A triangle in the magnetic field B = 2.5

The vertices are (0, 0), (5, 2) and (3, 4). Bound the lowest eigenvalue λ₁ of the continuum (−i∇ − A)², with curl A = B and hard walls.

Bounds, including that on |A|, are rounded outwards (lower ones down, upper ones up). Percentages come from the printed bounds.

The flux is 2.5×7/2π = 2.79 quanta. Take A = B(0.2x − 0.6y + 0.8, 0.4x − 0.2y − 0.7).

corner | A/B | squared
(0, 0) | (0.8, −0.7) | 1.13
(5, 2) | (0.6, 0.9) | 1.17
(3, 4) | (−1, −0.3) | 1.09

So |A| ≤ 1.09B, and by the triangle inequality no √λₙ moves faster than 1.09 per unit of B. If the bound so carried for level n exceeds Ritz value n − 1, Lehmann–Goerisch restores tight lower bounds below n. Each step thus spends at least one level. At B = 0, where Lehmann–Goerisch starts the chain from Liu's bound on a higher level, 3.7035 ≤ λ₁ ≤ 3.7036. Each row carries one bound to the next field, checks it against the Ritz value below it, and encloses λ₁ there.

at the old B | new B | carried bound | Ritz | λ₁
λ₂₀ ≥ 47.30 | 0.08 | (√47.30 − 0.0872)² ≥ 46.10 | λ₁₉ ≤ 45.63 | 3.704 to 3.705
λ₁₉ ≥ 45.24 | 0.2 | (√45.24 − 0.1308)² ≥ 43.49 | λ₁₈ ≤ 43.09 | 3.706 to 3.707
λ₁₇ ≥ 42.16 | 0.46 | (√42.16 − 0.2834)² ≥ 38.56 | λ₁₆ ≤ 38.40 | 3.721 to 3.722
λ₁₆ ≥ 38.01 | 0.56 | (√38.01 − 0.109)² ≥ 36.67 | λ₁₅ ≤ 36.34 | 3.730 to 3.731
λ₁₅ ≥ 36.12 | 0.66 | (√36.12 − 0.109)² ≥ 34.82 | λ₁₄ ≤ 34.55 | 3.740 to 3.741
λ₁₄ ≥ 34.36 | 0.78 | (√34.36 − 0.1308)² ≥ 32.84 | λ₁₃ ≤ 32.59 | 3.755 to 3.756
λ₁₃ ≥ 32.52 | 0.96 | (√32.52 − 0.1962)² ≥ 30.32 | λ₁₂ ≤ 30.18 | 3.781 to 3.782
λ₁₂ ≥ 30.04 | 1.14 | (√30.04 − 0.1962)² ≥ 27.92 | λ₁₁ ≤ 27.78 | 3.813 to 3.814
λ₁₁ ≥ 27.66 | 1.18 | (√27.66 − 0.0436)² ≥ 27.20 | λ₁₀ ≤ 27.01 | 3.821 to 3.822
λ₁₀ ≥ 26.93 | 1.48 | (√26.93 − 0.327)² ≥ 23.64 | λ₉ ≤ 23.34 | 3.888 to 3.889
λ₉ ≥ 23.32 | 1.72 | (√23.32 − 0.2616)² ≥ 20.86 | λ₈ ≤ 20.61 | 3.952 to 3.953
λ₇ ≥ 20.21 | 2.08 | (√20.21 − 0.3924)² ≥ 16.83 | λ₆ ≤ 16.71 | 4.066 to 4.067
λ₆ ≥ 16.69 | 2.32 | (√16.69 − 0.2616)² ≥ 14.62 | λ₅ ≤ 14.52 | 4.152 to 4.153
λ₅ ≥ 14.50 | 2.5 | (√14.50 − 0.1962)² ≥ 13.04 | λ₄ ≤ 12.31 | 4.22389 to 4.22390

After 14 steps with 651 quintic functions (3.0 s), 4.22389 ≤ λ₁ ≤ 4.22390, a width of 0.0019% of the magnetic shift, which is about 4.22390 − 3.7035 = 0.5204. Also 6.808 ≤ λ₂ ≤ 6.809 and 9.676 ≤ λ₃ ≤ 9.677. The Landau bound λ₁ ≥ B reaches 59% of λ₁, and the diamagnetic bound, which is the field-free 3.7035, reaches 88%. Uncertified, the field-free state has the position covariance C ≈ [0.237, 0.067; 0.067, 0.183], so its shift B² det C/tr C ≈ 0.579 in the best linear gauge is 1.11 times the true one.